4 spin-polarized fermions with Coulomb and harmonic forces in 2D

In the 2D continuum (ħ = 1), 4 spin-polarized fermions have H = Σ pᵢ²/2 + Σ (−1/rᵢⱼ + 2rᵢⱼ²), with 6 pairs. Bound the lowest energy E at zero total momentum.

Final and intermediate bounds are rounded outwards (lower ones down, upper ones up), with their coefficients rounded in the safe direction. Gaps come from the printed numbers.

1. Hall and Post's identity. At zero total momentum Σ pᵢ² = Σ (pᵢ − pⱼ)²/4, so H is 1/2 of a sum over pairs of h = −∇² − 2/r + 4r². All 6 pairs are odd in r.

2. A Coulomb envelope. Positive powers of r are convex in 1/r, so they lie above their tangents, and −∇² − g/r ≥ −g²/(2ℓ + 1)² at angular momentum ℓ.
Touching at r = 0.8, h ≥ −∇² + 7.68 − 6.096/r ≥ 7.68 − 6.096²/9 ≥ 3.550 for odd pairs.
So E ≥ 3·3.550 = 10.65.

3. Local energies. If φu > 0 and Q = r(h − ε)(φu)/φ ≥ 0, then h ≥ ε at that angular momentum, by Barta's inequality. The polynomial u is the series solution of Q = 0, cut off and rounded down.
Odd pairs are lowest at ℓ = 1.
ε = 5.18, φ = r·exp(−0.83r − 0.8r²): Q = −ru″ − (3 − 1.66r − 3.2r²)u′ + (0.49 + 0.5311r − 2.656r² + 1.44r³)u.
Then u = 1 + 0.163r gives Q ≥ 0.001 + 0.8815r − 2.048r² + 1.007r³ + 0.2347r⁴ ≥ r(r − 0.796)²(1.380 + 0.2347r), term by term.
ε = 5.29, φ = r·exp(−1.5r − 0.8r²): Q = −ru″ − (3 − 3r − 3.2r²)u′ + (2.5 − 1.14r − 4.8r² + 1.44r³)u.
Then u = 1 + 0.833r + 0.430r² gives Q ≥ 0.001 + 0.0015r + 0.5709r² − 0.2966r³ − 0.8645r⁴ + 0.6192r⁵ ≥ r²(r − 1.08)²(0.4729 + 0.6192r), term by term.
ε = 5.321, φ = r·exp(−1.7r − 0.8r²): Q = −ru″ − (3 − 3.4r − 3.2r²)u′ + (3.1 − 1.811r − 5.44r² + 1.44r³)u.
Then u = 1 + 1.033r + 0.6129r² + 0.1375r³ gives Q ≥ 0.001 + 0.0003r + 0.000047r² + 0.46182r³ − 0.77567r⁴ + 0.13457r⁵ + 0.198r⁶ ≥ r³(r − 0.94)²(0.506 + 0.198r), term by term.
The first polynomial gives E ≥ 3·5.18 = 15.54, and the last E ≥ 3·5.321 ≥ 15.96.

4. A trial state. Fill the unit oscillator's orbitals, labelled by right and left circular quanta: (0,0) (1,0) (0,1) (1,1) for all spins parallel. The pair distribution follows from the form factors ⟨a|e^(ik·r)|b⟩, quoted without e^(−x/2), where x = k²/2. Each mode contributes the Laguerre polynomial Lₙ(y) on the diagonal, and the squared modulus (m!/n!)y^(n−m)[Lₘ^(n−m)(y)]² between m < n quanta, with y = x/2. The squared form factors between different orbitals are x/2 for (0,0)(1,0), (0,0)(0,1); x²/4 for (0,0)(1,1), (1,0)(0,1); x/2 − x²/2 + x³/8 for (1,0)(1,1), (0,1)(1,1).
The diagonal form factors sum to 4 − 2x + x²/4, whose square is 16 − 16x + 6x² − x³ + x⁴/16.
Exchange removes the sum of all squared moduli, 4 + x² + x⁴/16.
Halving the rest, Σ⟨e^(ik·rᵢⱼ)⟩ = (6 − 8x + 5x²/2 − x³/2)e^(−x). By Fourier transformation, xʲe^(−x) adds to ⟨rˢ⟩ the Gaussian's value times (−s/2)(1 − s/2)…(j − 1 − s/2).
In Σ⟨1/rᵢⱼ⟩ the powers of x count as 1, 1/2, 3/4, 15/8 times √(π/2), which gives (6 − 4 + 15/8 − 15/16)·√(π/2) ≥ 3.6816.
In Σ⟨rᵢⱼ²⟩ the powers of x count as 1, −1, 0, 0 times 2, which gives (6 + 8)·2 = 28.
No particle can lose a quantum, so the centre of mass is in its ground state, and the relative motion has the oscillator energy 4 + 3 = 7, half of it kinetic.

5. The upper bound. Stretching that state by t gives ⟨H⟩ ≤ 7/(2t²) − 3.6816/t + 56t². At t = 0.47, E ≤ 20.39.

Result: 15.96 ≤ E ≤ 20.39. Relative to the trial state's kinetic energy, (7/2)/0.47² ≈ 15.8, the gaps are 61.6% (Coulomb envelope), 30.7% (first polynomial) and 28.0% (last polynomial). The pair's numerical solution, which guided each ε, would give 16.05 (uncertified).

Second case. 4 spin-polarized fermions have H = Σ pᵢ²/2 + Σ (−1/rᵢⱼ + 8rᵢⱼ²), with 6 pairs.

1. Hall and Post's identity. At zero total momentum Σ pᵢ² = Σ (pᵢ − pⱼ)²/4, so H is 1/2 of a sum over pairs of h = −∇² − 2/r + 16r². All 6 pairs are odd in r.

2. A Coulomb envelope.
Touching at r = 0.57, h ≥ −∇² + 15.5952 − 7.926176/r ≥ 15.5952 − 7.926176²/9 ≥ 8.614 for odd pairs.
So E ≥ 3·8.614 ≥ 25.84.

3. Local energies.
Odd pairs are lowest at ℓ = 1.
ε = 11.9, φ = r·exp(−1.2r − 1.6r²): Q = −ru″ − (3 − 2.4r − 6.4r²)u′ + (1.6 − 0.54r − 7.68r² + 5.76r³)u.
Then u = 1 + 0.53r gives Q ≥ 0.01 + 1.58r − 4.58r² + 1.68r³ + 3.05r⁴ ≥ r(r − 0.55)²(5.03 + 3.05r), term by term.
ε = 12.20, φ = r·exp(−2r − 1.6r²): Q = −ru″ − (3 − 4r − 6.4r²)u′ + (4 − 3.4r − 12.8r² + 5.76r³)u.
Then u = 1 + 1.333r + 0.908r² gives Q ≥ 0.001 + 2.095r² − 2.7672r³ − 3.9444r⁴ + 5.2300r⁵ ≥ r²(r − 0.741)²(3.806 + 5.2300r), term by term.
ε = 12.26, φ = r·exp(−2.4r − 1.6r²): Q = −ru″ − (3 − 4.8r − 6.4r²)u′ + (5.2 − 5.22r − 15.36r² + 5.76r³)u.
Then u = 1 + 1.733r + 1.513r² + 0.6051r³ gives Q ≥ 0.001 + 0.006r + 0.00084r² + 2.4696r³ − 4.7984r⁴ − 0.57946r⁵ + 3.4853r⁶ ≥ r³(r − 0.736)²(4.550 + 3.4853r), term by term.
The first polynomial gives E ≥ 3·11.9 = 35.7, and the last E ≥ 3·12.26 = 36.78.

4. A trial state. As in the last case.

5. The upper bound. Stretching that state by t gives ⟨H⟩ ≤ 7/(2t²) − 3.6816/t + 224t². At t = 0.34, E ≤ 45.35.

Result: 36.78 ≤ E ≤ 45.35. Relative to the trial state's kinetic energy, (7/2)/0.34² ≈ 30.3, the gaps are 64.4% (Coulomb envelope), 31.8% (first polynomial) and 28.3% (last polynomial). The pair's numerical solution would give 36.95 (uncertified).